Casimir inequalities for the spin-1 Heisenberg cross-coupled ladder

Each cell n ∈ ℤ has spins aₙ and bₙ of length 1 (ħ = 1), and

H = Σₙ [aₙ·aₙ₊₁ + bₙ·bₙ₊₁ + aₙ·bₙ + 2 (aₙ·bₙ₊₁ + bₙ·aₙ₊₁)].

Bound the ground-state energy per cell, e, in exact rationals by adding angular momenta.

Bounds and percentage ranges are rounded outwards (lower ends down, upper ends up), but a fraction's decimal after ≈ is rounded to the nearest. The gap and percentages come from the printed bounds.

Averaged over n, let x = ⟨aₙ·aₙ₊₁ + bₙ·bₙ₊₁⟩/2, y = ⟨aₙ·bₙ⟩ and z = ⟨aₙ·bₙ₊₁ + bₙ·aₙ₊₁⟩/2, so that e = 2x + y + 4z. A block here is two groups of spins, with one coupling inside each and one between them. The pairs in a group of total length A add up to [A(A + 1) − Σs(s + 1)]/2, and groups of lengths A ≥ B have a scalar product in [−B(A + 1), AB]. A block's lowest level, averaged over its images under the lattice's symmetries, is a linear inequality on the means, and a linear program combines these.

Single bonds give x ≥ −2, y ≥ −2 and z ≥ −2, so e ≥ −4 − 2 − 8 = −14.

Blocks of three spins:
- With a₁ + b₁ of length 0, 1 or 2, 2 a₂·(a₁ + b₁) + a₁·b₁ is at least 0 − 2 = −2, −4 − 1 = −5 or −6 + 1 = −5, so 2x + y + 2z ≥ −5 (the last optimum had −10).
- b₂·(a₁ + a₃) ≥ −1×(2 + 1), so z ≥ −3/2 (was −2).
Then e = (2x + y + 2z) + 2z ≥ −5 − 3 = −8. An optimal point is x = −3/2, y = 1, z = −3/2.

Blocks of four spins:
- (a₁ + b₁ + a₂ + b₂)² ≥ 0 puts its six pairs' sum at or above (0 − 4×2)/2, so x + y + z ≥ −2.
- b₂·(a₁ + b₁ + a₃) ≥ −1×(3 + 1), so x + 2z ≥ −4 (was −9/2).
Then e = (x + y + z) + (x + 2z) + z ≥ −2 − 4 − 3/2 = −15/2 = −7.5. An optimal point is x = −1, y = 1/2, z = −3/2.

Blocks of five spins:
- With a₂ + b₂ of length 0, 1 or 2, (a₂ + b₂)·(a₁ + b₁ + a₃) + 2 a₂·b₂ is at least 0 − 4 = −4, −4 − 2 = −6 or −8 + 2 = −6, so 3x + 2y + 3z ≥ −6 (was −13/2).
Then e = (1/2)(3x + 2y + 3z) + (1/2)(x + 2z) + (3/2)z ≥ −3 − 2 − 9/4 = −29/4 = −7.25. An optimal point is x = −1, y = 3/4, z = −3/2.

Blocks of six spins:
- With a₂ + b₂ of length 0, 1 or 2, 2 (a₂ + b₂)·(a₁ + b₁ + a₃ + b₃) + 5 a₂·b₂ is at least 0 − 10 = −10, −10 − 5 = −15 or −20 + 5 = −15, so 8x + 5y + 8z ≥ −15 (was −65/4).
Then e = (1/5)(8x + 5y + 8z) + (2/5)(x + 2z) + (8/5)z ≥ −3 − 8/5 − 12/5 = −7. An optimal point is x = −1, y = 1, z = −3/2.

All two-group blocks of up to six among seven consecutive spins (ordered a₁, b₁, a₂, …), with 7 unknowns, stay at −7.

From above, take products of blocks in which two groups at full length are coupled to their least total spin. The projection theorem gives the moments, and a bond between blocks has their product. Periods of 1, 2, 3 and 4 cells were searched.
- Single spins, repeated every two cells: point a₁, b₁ up and a₂, b₂ down. Then x = −1, y = 1 and z = −1, so e ≤ −5.
- Pairs: nothing lower was found.
- Up to four spins, repeated every four cells: couple a₁ + b₁ + a₃ (spin 3) with b₂ to total spin 2, pointing up, so that, for example, ⟨a₁·b₂⟩ = −4/3, ⟨aᶻ₁⟩ = 8/9 and ⟨bᶻ₂⟩ = −2/3; likewise a₂ + a₄ + b₄ with b₃, pointing down. Then x = (−5×64/81 − 2×4/3 − 4/9)/8 = −143/162, y = (2×1 + 2×16/27)/4 = 43/54 and z = (−4×64/81 − 4×4/3)/8 = −86/81, so e ≤ −845/162 ≈ −5.2160.

Numerically, locally translation-invariant density matrices on 7 spins certify e ≥ −6.674 (0.5 s for the best cluster tried), and a matrix-product state of bond dimension 32 certifies e ≤ −6.302 (2 s). The gap between the rational bounds −7 and −845/162 is 1.78, about 28% of |e| ≈ 6.302. By the numerical bounds, the rational lower bound's own error is 18 to 40% of that gap.

The matrix-product state has x = −0.9727, y = 0.9061 and z = −1.3158 (uncertified). Its excess over −7, which includes its own error, is the sum of each inequality's slack times its multiplier:

inequality | slack | multiplier | product
8x + 5y + 8z ≥ −15 | 1.2225 | 1/5 | 0.2445
x + 2z ≥ −4 | 0.3957 | 2/5 | 0.1583
z ≥ −3/2 | 0.1842 | 8/5 | 0.2947

These products, from the rounded means, add up to 0.6975.

With coupling J on the z bonds, e = 2x + y + 2Jz. Other blocks then matter too:
- a₂·(a₁ + a₃) ≥ −1×(2 + 1), so x ≥ −3/2.
- a₂·(a₁ + b₂ + a₃) ≥ −1×(3 + 1), so 2x + y ≥ −4.
- a₂·(a₁ + b₁ + a₃) ≥ −1×(3 + 1), so 2x + z ≥ −4.
- a₂·(a₁ + b₁ + a₃ + b₃) ≥ −1×(4 + 1), so x + z ≥ −5/2.

J | optimal x, y, z | e ≥
0 to 1/2 | −3/2, −1, 1/2 | −4 + J
1/2 to 4/5 | −3/2, −1/3, −1/6 | −10/3 − (1/3)J
4/5 to 1 | −3/2, 1, −1 | −2 − 2J
1 to 4 | −1, 1, −3/2 | −1 − 3J